Enclosing the natural occupation numbers of nitramide

Nitramide, H₂N₂O₂, has the SMILES N[N+](=O)[O-], whose order numbers its heavy atoms. The conformer taken has these (x, y, z) in Å: N1 (0, 0.22, −0.74), N2 (0, 0.06, 0.64), O3 (1.10, 0.03, 1.18), O4 (−1.10, 0.02, 1.18), H on N1 (−0.86, −0.16, −1.13), H on N1 (0.86, −0.16, −1.13). Ĥ is the Coulomb Hamiltonian of 22 electrons (10 more are frozen) in 13 orbitals: 6a² 7a² 8a² 9a² 10a² 11a² 12a² 13a² 14a² 15a² 16a² of Hartree–Fock (RHF) in cc-pVDZ, and the lowest 2 of the 6 virtual combinations closest to the STO-3G space. Its rounded integrals define a finite-basis problem, not the continuum one. Energies are in mEh, with totals counted from E(RHF) = −259.662 Eh. The Fock levels are 6a −1416, 7a −1277 (50% on N1), 8a −920 (29% on N1), 9a −786, 10a −778 (36% on N1), 11a −745 (50% on N2), 12a −693, 13a −524, 14a −498 (50% on O3), 15a −490 (68% on N1), 16a −462, 17a 146 (47% on N2) and 18a 450 (43% on N1). Percentages are uncertified weights of orbitals on atoms and, below, of vectors in excitations i → a of the RHF determinant (only the largest are listed).

ψ is the lowest of 2366 ¹A states (in C₁), and n₁ ≥ … ≥ n₁₃ are the eigenvalues of its spin-summed one-electron density matrix. Given sharp floors L under its energy and β under the next level, bound them from the energies E and occupations of trial states φ: the normalized Møller–Plesset wavefunctions through a given order. Bounds are rounded outwards. Widths are taken from the printed bounds; other table entries, intermediate steps and diagnostics use unrounded values.

As an exception, sums of occupations come from their rounded bounds. The margin (±) from Weyl's inequality is rounded up.

The second ¹A level (90% 14a → 17a), rounded down, is β = 150. A verified Cholesky factorization of Ĥ − β plus a rank-one term proves that only ψ lies below it (this step needs the whole matrix, and is not timed below). A converged Temple bound gives L ≈ −66.4471. By Eckart, the angle between φ and ψ has sin²θ ≤ (E − L)/(β − L). Half of any orbital's occupation is a probability, sin²α, and no measurement separates two states by more than their angle, so α moves by at most θ. By min–max this holds for each n_k.

Order 2 lies 1.3334 above L, so θ ≤ arcsin √(1.3334/216.447) ≈ 0.07857. Its n₁₂ = 0.0668 has α = 0.1838, so ψ's lies between 2 sin²(0.1838 − θ) and 2 sin²(0.1838 + θ), in [0.022, 0.135]. Its n₁₁ = 1.9598 has α = 1.4286, so ψ's lies between 2 sin²(1.4286 − θ) and 2 sin²(1.4286 + θ), in [1.904, 1.992]. Weyl's inequality with the trace distance gives only n₁₂ = 0.0668 ± 0.157, which does not even prove it positive. The last column divides by the uncertified true n₁₂ = 0.0845.
φ | dimension | ms to find φ | E − L | θ ≤ | true θ (uncertified) | n₁₁ of φ | of ψ | n₁₂ of φ | of ψ | width/n₁₂
RHF | 1 | <0.1 | 66.4 | 0.588 | 0.24 | 2 | [1.386, 2] | 0 | [0, 0.614] | 7.3
order 1 | 276 | 8 | 8.00 | 0.194 | 0.095 | 1.9748 | [1.818, 2] | 0.0441 | [0, 0.226] | 2.7
order 2 | 2366 | 15 | 1.33 | 0.0786 | 0.041 | 1.9598 | [1.904, 1.992] | 0.0668 | [0.022, 0.135] | 1.3
order 3 | 2366 | 24 | 0.266 | 0.0351 | 0.018 | 1.9520 | [1.928, 1.972] | 0.0777 | [0.052, 0.108] | 0.66
order 4 | 2366 | 32 | 0.0564 | 0.0162 | 0.0082 | 1.9485 | [1.937, 1.959] | 0.0817 | [0.069, 0.095] | 0.31
order 6 | 2366 | 50 | 0.00278 | 0.00359 | 0.0018 | 1.9460 | [1.9436, 1.9484] | 0.0841 | [0.0812, 0.0870] | 0.069
order 8 | 2366 | 67 | 0.000147 | 0.000824 | 0.00043 | 1.9455 | [1.9449, 1.9461] | 0.0844 | [0.0837, 0.0851] | 0.017

With order 8's θ ≤ 0.000824, the largest occupations are:
occupation | φ's natural orbital | in φ | α | in ψ
n₁ | 82% 14a | 1.99992 | 1.56429 | [1.999892, 1.999936]
n₂ | 55% 6a | 1.99975 | 1.55966 | [1.999714, 1.999788]
n₃ | 70% 10a | 1.99969 | 1.55837 | [1.999648, 1.999731]
n₄ | 61% 7a | 1.99964 | 1.55730 | [1.999590, 1.999679]
n₅ | 76% 9a | 1.99944 | 1.55402 | [1.99938, 1.99950]
n₆ | 55% 12a | 1.99592 | 1.52562 | [1.99577, 1.99607]
n₇ | 71% 8a | 1.99540 | 1.52280 | [1.99523, 1.99556]
n₈ | 38% 13a | 1.99299 | 1.51156 | [1.99279, 1.99319]
n₉ | 30% 15a | 1.98287 | 1.47813 | [1.98257, 1.98318]
n₁₀ | 74% 11a | 1.97855 | 1.46705 | [1.97820, 1.97889]
n₁₁ | 100% 16a | 1.94554 | 1.40502 | [1.9449, 1.9461]

The weak occupations, from n₁₂ on and including those not shown, add up to [0.1092, 0.1114], while 22 less the others gives [0.1083, 0.1124]. Between 0.02 and 1.98, a common rule for choosing active orbitals, lie n₁₀ to n₁₃, and provably no others. Lowering L by 0.1 would widen n₁₂ to [0.067, 0.103], by 1 to [0.038, 0.148] and by 10 to [0, 0.331].

Varying N2–O3 (moving its two sides rigidly), with new orbitals, order 8 gives:
N2–O3 | E − L | β − L | θ ≤ | n₁₁ of φ | of ψ | n₁₂ of φ | of ψ
1.10 Å | 0.000139 | 254 | 0.000740 | 1.9539 (16a) | [1.95345, 1.95435] | 0.0699 (17a) | [0.0693, 0.0705]
1.23 Å | 0.000147 | 216 | 0.000824 | 1.9455 (16a) | [1.9449, 1.9461] | 0.0844 (17a) | [0.0837, 0.0851]
1.40 Å | 0.00346 | 179 | 0.00440 | 1.9338 (16a) | [1.9306, 1.9369] | 0.1054 (17a) | [0.1015, 0.1094]
1.50 Å | 0.0707 | 154 | 0.0215 | 1.9261 (16a) | [1.909, 1.942] | 0.1201 (17a) | [0.100, 0.142]

So n₁₂ rises at each step up to 1.40 Å.